Forces and potentials from energy bounds for ¹Σ⁺ and ³Σ⁺ in BeLiH⁶⁺ (line with spacings R and 2R, R = 1 bohr)

Two electrons move in the continuum around fixed nuclei: Be, H and Li lie on a line in that order, with spacings R and 2R, where R = 1. In atomic units Ĥ = h₁ + h₂ + 1/r₁₂, with h = −∇²/2 − 4/r_Be − 1/r_H − 3/r_Li. Energies omit the nuclear repulsion, 4/1 + 3/2 + 12/3 = 9.5. The point group is C∞v, of whose rotations about the z axis only multiples of 45° are used to sort the states. In each of the sectors ¹Σ⁺ (totally symmetric) and ³Σ⁺, the levels are E₀ ≤ E₁ ≤ …, with each multiplet counted once. What does an enclosure of E₀ prove about the exact state?

Bounds are rounded outwards (lower ones and ρ down, upper ones up), and the factor 2λ + 2c − s is rounded up. Relative widths come from the printed numbers.

Certified lower bounds on the levels of h include −10.026 (1σ), −6.357 (2σ), −4.793 (3σ) and −3.405 (4σ). Their sums bound the levels of Ĥ, as the repulsion is positive. Bazley's projection, 1/r₁₂ ≥ (Q r₁₂ Q)⁻¹ with Q spanned by the pairs of 31 orbitals, restores part of it:

sector | some low configurations without repulsion | Bazley's E₀ ≥ | Bazley's E₁ ≥
¹Σ⁺ | (1σ)² −20.052, 1σ 2σ −16.383, 1σ 3σ −14.819 | −17.935 | −16.042
³Σ⁺ | 1σ 2σ −16.383, 1σ 3σ −14.819, 1σ 4σ −13.431 | −16.042 | −13.978

A normalized ψ of K correlated Gaussians has λ = ⟨Ĥ⟩ and r = (Ĥ − λ)ψ. Even with half its kinetic energy, h is certified to stay above −22. So with T the electrons' kinetic energy and any s > 0, Ĥ + c ≥ (T + s)/2 for c = 44 + s/2. Given ρ ≤ E₁ and μ ≥ ⟨r|(Ĥ + c)⁻¹|r⟩, the weighted Temple inequality bounds λ − E₀ by ε = μ(ρ + c)/(ρ − λ). Where Bazley's bound on E₀ is closer, ε is the distance to that. The part χ of ψ orthogonal to the exact state lies above ρ and has ⟨χ|Ĥ − E₀|χ⟩ ≤ ε, so ‖χ‖² ≤ b = ε/(ρ − λ) and ⟨χ|T|χ⟩ ≤ τ = 2ε + (2λ + 2c − s)b. By hydrogen's inequality ⟨χ|1/r|χ⟩ ≤ ‖χ‖‖∇χ‖, its 1/r₁₂ is at most √(bτ), and its Σ1/r over both electrons twice that. For an operator A ≥ 0, √⟨A⟩ obeys the triangle inequality, so the exact mean lies between the two values (√⟨ψ|A|ψ⟩ ± √⟨χ|A|χ⟩)², once the larger is divided by 1 − b. Each step is rounded outwards, with μ covering the rounding of λ, and each ± has one more unit in its last digit for the rounding of the root before it.

¹Σ⁺ has ρ = −16.042, s = 10 and c = 49. Some smaller bases give:

K | λ | μ | ε | b | τ | √(T in ψ) ± √τ | exact T
16 | −17.700 | 0.00604 | 0.121 | 0.0730 | 4.09 | 3.68 ± 2.04 | [2, 36]
32 | −17.7029 | 0.000679 | 0.0135 | 0.00813 | 0.455 | 3.682 ± 0.676 | [9, 20]
64 | −17.70316 | 5.31×10⁻⁵ | 0.00106 | 0.000639 | 0.0358 | 3.682 ± 0.191 | [12.1, 15.1]

At K = 128 (15 s), λ = −17.7031863 and μ = 3.82×10⁻⁶. Rounding up, ε = 0.0000758, b = 0.0000758/1.6611863 = 4.57×10⁻⁵, τ = 2·0.0000758 + 52.60·4.57×10⁻⁵ = 0.00256 and √(bτ) = 0.000343.

A | mean in ψ | its root ± √(bound in χ) | exact mean | relative width
T | 13.55937 | 3.6823 ± 0.0507 | [13.18, 13.94] | 5.6%
1/r₁₂ | 2.17481 | 1.4747 ± 0.0187 | [2.11, 2.24] | 6.0%
Σ1/r_Be | 7.33065 | 2.7075 ± 0.0263 | [7.18, 7.48] | 4.1%
Σ1/r_H | 2.08661 | 1.4445 ± 0.0263 | [2.01, 2.17] | 7.7%
Σ1/r_Li | 0.67605 | 0.8222 ± 0.0263 | [0.633, 0.720] | 13%

³Σ⁺ has ρ = −13.978, s = 10 and c = 49. Some smaller bases give:

K | λ | μ | ε | b | τ | √(T in ψ) ± √τ | exact T
32 | −16.0250 | 0.00171 | 0.0170 | 0.00831 | 0.499 | 3.525 ± 0.708 | [7, 19]
64 | −16.02570 | 0.000135 | 0.00231 | 0.00113 | 0.0679 | 3.525 ± 0.262 | [10.6, 14.4]
128 | −16.025752 | 1.08×10⁻⁵ | 0.000185 | 9.04×10⁻⁵ | 0.00543 | 3.5250 ± 0.0738 | [11.9, 13.0]

At K = 256 (43 s), λ = −16.0257557 and μ = 1.56×10⁻⁶. Rounding up, ε = 0.0000267, b = 0.0000267/2.0477557 = 1.31×10⁻⁵, τ = 2·0.0000267 + 55.95·1.31×10⁻⁵ = 0.000787 and √(bτ) = 0.000102.

A | mean in ψ | its root ± √(bound in χ) | exact mean | relative width
T | 12.42549 | 3.5250 ± 0.0282 | [12.22, 12.63] | 3.3%
1/r₁₂ | 0.34096 | 0.5839 ± 0.0102 | [0.329, 0.353] | 7.0%
Σ1/r_Be | 4.32536 | 2.0797 ± 0.0144 | [4.26, 4.39] | 3.0%
Σ1/r_H | 1.53858 | 1.2404 ± 0.0144 | [1.503, 1.575] | 4.7%
Σ1/r_Li | 3.31740 | 1.8214 ± 0.0144 | [3.26, 3.38] | 3.6%

The total energy E is E₀ ∈ [λ − ε, λ] plus the centres' own 9.5. The virial theorem gives the force on a uniform stretch, −R dE/dR = E + ⟨T⟩:

state | E | E + ⟨T⟩ | dE/dR | the frame tends to
¹Σ⁺ | [−8.2033, −8.2031] | [4.9767, 5.7369] | [−5.74, −4.97] | expand
³Σ⁺ | [−6.5258, −6.5257] | [5.6942, 6.1043] | [−6.11, −5.69] | expand

The exact means are ordered as follows.
T: ³Σ⁺ < ¹Σ⁺
1/r₁₂: ³Σ⁺ < ¹Σ⁺
Σ1/r_Be: ³Σ⁺ < ¹Σ⁺
Σ1/r_H: ³Σ⁺ < ¹Σ⁺
Σ1/r_Li: ¹Σ⁺ < ³Σ⁺